Ground-state bootstrap of a Kerr oscillator with one-photon driving

A bosonic mode a has, with no cut-off on the number of quanta,
  H = 0.25a†³a³ + 0.5a†²a² − 4a†a − 0.25(a† + a).
Bound its lowest eigenvalue E₀ on both sides.

Bounds, including derived ones, are rounded outwards (lower ones down, upper ones up). Widths, growth factors and percentages come from the printed numbers.

Means are taken in a ground state, averaged over complex conjugation, so they are real. The equation of motion is
  [a, H] = 0.75a†²a³ + a†a² − 4a − 0.25
For y(m, n) = ⟨a†ᵐaⁿ⟩, stationarity is the recursion
  0.75(m − n) y(m + 2, n + 2) + 0.25(m − n)(3m + 3n + 1) y(m + 1, n + 1) + 0.25(m − n)(m² + mn + n² − m − n − 16) y(m, n) + 0.25n y(m, n − 1) − 0.25m y(m − 1, n) = 0
Some of its first cases, as ⟨[O, H]⟩ = 0, are
  O = a: 0.75⟨a†²a³⟩ + ⟨a†a²⟩ − 4⟨a⟩ − 0.25 = 0
  O = a²: 1.5⟨a†²a⁴⟩ + 3.5⟨a†a³⟩ − 7⟨a²⟩ − 0.5⟨a⟩ = 0
  O = a†a²: 0.75⟨a†³a⁴⟩ + 2.5⟨a†²a³⟩ − 3⟨a†a²⟩ + 0.25⟨a²⟩ − 0.5⟨a†a⟩ = 0
  O = a³: 2.25⟨a†²a⁵⟩ + 7.5⟨a†a⁴⟩ − 7.5⟨a³⟩ − 0.75⟨a²⟩ = 0
No operator lowers the ground energy, so ⟨O†[H, O]⟩ ≥ 0:
  O = a: −0.75⟨a†³a³⟩ − ⟨a†²a²⟩ + 4⟨a†a⟩ + 0.25⟨a⟩ ≥ 0
  O = a†: 0.75⟨a†³a³⟩ + 3.25⟨a†²a²⟩ − 2⟨a†a⟩ − 0.25⟨a⟩ − 4 ≥ 0
  O = a†a: 0.25⟨a⟩ ≥ 0
  O = a²: −1.5⟨a†⁴a⁴⟩ − 3.5⟨a†³a³⟩ + 7⟨a†²a²⟩ + 0.5⟨a†a²⟩ ≥ 0
  O = a†²: 1.5⟨a†⁴a⁴⟩ + 15.5⟨a†³a³⟩ + 32⟨a†²a²⟩ − 0.5⟨a†a²⟩ − 7⟨a†a⟩ − ⟨a⟩ − 14 ≥ 0

For a short certificate, H equals −8.05 + v†Gv, where the positive pivots of G's Gaussian elimination show that it is a sum of squares:
  v = (a†a², a†a, a, 1), G = [0.25, 0, −0.365, −0.18; 0, 0.98, 0.18, −2.78; −0.365, 0.18, 0.58, −0.25; −0.18, −2.78, −0.25, 8.05], pivots ≈ 0.25, 0.98, 0.014, 0.034
So E₀ ≥ −8.05. With squares only, the optimum has ⟨(a†a − 2)(a†a − 3)⟩ = −0.12, which no whole number of quanta allows. Imposing (a†a − 1)(a†a − 2) ≥ 0, (a†a − 2)(a†a − 3) ≥ 0 and (a†a − 3)(a†a − 4) ≥ 0, chosen near the mean number of quanta that diagonalization gives, closes 49% of its distance from the best upper bound found below.

By themselves, squares O†O with O above degree 3 add nothing, since their leading terms can't cancel. They count in the rows that impose both ⟨O†O⟩ ≥ 0 and ⟨O†[H, O]⟩ ≥ 0, which do not use the products. The table has the least and greatest ⟨H⟩ that the constraints allow, for all O up to a degree, from exactly checked semidefinite duals. The width between them is relative to 3.01, the best upper bound's gain over the best coherent state, whose energy is about −4.793.

constraints | free moments | lower | upper | width | seconds
squares only | 15 | −7.909 | none | — | 0.03
squares and such products | 15 | −7.860 | none | — | 0.05
both, degree 3 | 17 | −7.909 | −7.52 | 0.13 | 0.08
both, degree 4 | 22 | −7.883 | −7.68 | 0.067 | 0.1
both, degree 5 | 27 | −7.80798326 | −7.80798325 | 3.3×10⁻⁹ | 0.2

A trial state with 70 oscillator states gives E₀ ≤ −7.80798325. With constraints left out at degree 4, each bound's distance from the opposite end of the best interval, [−7.80798326, −7.80798325], grows by the factor in brackets:

restriction | lower | upper
O above degree 3 only annihilates | −7.908 (×1.3) | −7.54 (×2.1)
O above degree 3 has at most one creation operator | −7.907 (×1.3) | −7.55 (×2.0)
⟨O†[H, O]⟩ ≥ 0 only to degree 3, stationarity kept | −7.905 (×1.3) | −7.56 (×1.9)
⟨O†O⟩ only to degree 3 | −7.904 (×1.3) | −7.62 (×1.5)

With ⟨H⟩ at most the trial state's energy, the constraints bound other means, beside uncertified values.

mean of | certified at degree 4 | an optimum with squares only
a†a | [2.53, 2.78] | 2.66
a†²a² | [4.0, 5.2] | 4.53
a† + a | [1.42, 2.04] | 1.50
a†² + a² | [0.54, 0.77] | 0.44

The best coherent state, rounded to a = 1.3, gives E₀ ≤ −4.775. On the Fock states |1⟩, |2⟩, |3⟩, |4⟩,
  H = [−4, −0.25√2, 0, 0; −0.25√2, −7, −0.25√3, 0; 0, −0.25√3, −7.5, −0.5; 0, 0, −0.5, −4],
and the vector (0.05, 0.56, 1, 0.13) gives E₀ ≤ −7.80763. The ratio ⟨a†²a²⟩/⟨a†a⟩² is in [0.51, 0.82], so the number distribution is narrower than Poisson's.